An acceptor in a cubic valence band under uniaxial strain

The Luttinger parameters are γ₁ = 1, γ₂ = 0.05 and γ₃ = 0.4. With spin-3/2 matrices J, in effective atomic units, H = 0.5625p² − 0.05Σ_a p_a²J_a² − 0.4Σ_(a<b) p_ap_b(J_aJ_b + J_bJ_a) − 0.25J_z² − 1/r. Enclose E, the lowest level with F_z = L_z + J_z ≡ 3/2 mod 4 and odd parity, in the 3D continuum.

Bounds, including intermediate ones, are rounded outwards (lower ones down, upper ones up). Gaps and percentages come from the printed numbers.

The bands' inverse masses are 0.9 and 1.1 along [001], and 0.2 and 1.8 along [111]. At p = 0 the states J_z = 3/2, 1/2, −1/2, −3/2 have energies −0.5625, −0.0625, −0.0625 and −0.5625, so the lowest edge is E₀ = −0.5625. The kinetic energy is ½p·Gp for a 12×12 matrix G, whose symmetric choice has eigenvalues −0.2083 (×4), 1.008 (×4), 2.1 (×2) and 2.3 (×2). The momenta commute, so −0.72iε_abc J_c + 0.47iε_abc J_c³ can be added to G_ab for free, which makes them 0.1920 (×4), 0.2043 (×4), 2.29875 (×2) and 2.90875 (×2).

The kinetic energy is at least 0.0955p², and the sector's lowest Coulomb level has n = 2, so E ≥ −1/(2·0.191·2²) − 0.5625 ≥ −1.2170. From above, the trial function r e^(−λr) with nℓ, m, spin = 2p, 0, 3/2 has ⟨H⟩ = 0.48λ² − 0.5λ − 0.5625, and λ = 0.52 gives E ≤ −0.6927.

To prove E ≥ ε, show that H − ε has no negative eigenvalue. For a share t of the kinetic energy, write H − ε = [t(p² + λ²)/2 − 1/r] + W. The bracket is diagonal in the Sturmians, which are Coulomb functions with the common exponent λ and ⟨1/r⟩ = 1. Its entries are tλn − 1, with n = radial nodes + ℓ + 1, so only the first few are negative. W is a sum of squares ‖Xψ‖². Projecting each Xψ on a few Sturmians can only lower it, and leaves a finite matrix (Bazley–Fox).

Now every square is projected on n ≤ N + 1 and ℓ ≤ max ℓ + 1. The upper bound is Rayleigh–Ritz's on n ≤ N, with its own λ, and both are checked in interval arithmetic.
N | max ℓ | functions | λ | t | lower | upper | gap/binding | seconds, given λ
2 | 1 | 3 | 1.9 | 0.19 | −0.91 | −0.701 | 1.1 | 0.04
3 | 2 | 6 | 1.6 | 0.19 | −0.818 | −0.709 | 0.59 | 0.07
4 | 3 | 16 | 1.6 | 0.16 | −0.777 | −0.735 | 0.23 | 0.04
6 | 5 | 47 | 1.6 | 0.14 | −0.7524 | −0.7434 | 0.049 | 0.05
8 | 6 | 89 | 1.6 | 0.14 | −0.7483 | −0.7452 | 0.017 | 0.08
11 | 7 | 212 | 2 | 0.092 | −0.74686 | −0.74633 | 0.0029 | 0.2
15 | 8 | 356 | 2 | 0.092 | −0.74667 | −0.74641 | 0.0014 | 0.3
19 | 9 | 690 | 2.5 | 0.058 | −0.746571 | −0.746523 | 2.6e-4 | 1
The binding energy obeys 0.184023 ≤ E₀ − E ≤ 0.184071, and relative gaps use its lower end. The earlier lower bound falls short of the best upper one by 256% (G's least eigenvalue).

At N = 11 and ε = −0.74686, W = ½p·(G − 0.092)p + diag(0.00036, 0.50036, 0.50036, 0.00036).

Keeping only the lowest angular momenta, at N = 11 and the same λ, with t searched afresh:
max ℓ | its weight in ψ at N = 19 (uncertified) | lower | upper
1 | 0.9479 | −0.91 | −0.711
3 | 0.0446 | −0.761 | −0.7405
5 | 0.0070 | −0.7483 | −0.7455

The best Ritz function's moments (uncertified), with the first trial's in brackets, are ⟨1/r⟩ ≈ 0.505 (0.260), ⟨r⟩ ≈ 2.71 (4.81), ⟨p²⟩ ≈ 1.17 (0.270), ⟨J_z⟩ ≈ 1.03 (1.50) and ⟨J_z²⟩ ≈ 1.98 (2.25).

Other levels, bounded the same way:
sector | level | lower | upper | level − E ≥ | ≤
F_z ≡ 3/2 mod 4, even | 1 | −1.3112 | −1.3088 | −0.5647 | −0.5622
F_z ≡ 1/2 mod 4, even | 1 | −1.0179 | −1.0135 | −0.2714 | −0.2669
F_z ≡ 1/2 mod 4, odd | 1 | −0.73990 | −0.73965 | 0.00662 | 0.00693

Varying the coefficient of J_z²:
coefficient of J_z² | E₀ | binding at least | at most
0 | 0 | 0.33771 | 0.33839
−0.125 | −9/32 | 0.23739 | 0.23792
−0.25 | −0.5625 | 0.18402 | 0.18408
−0.5 | −1.125 | 0.15158 | 0.15163
−1 | −2.25 | 0.13958 | 0.13959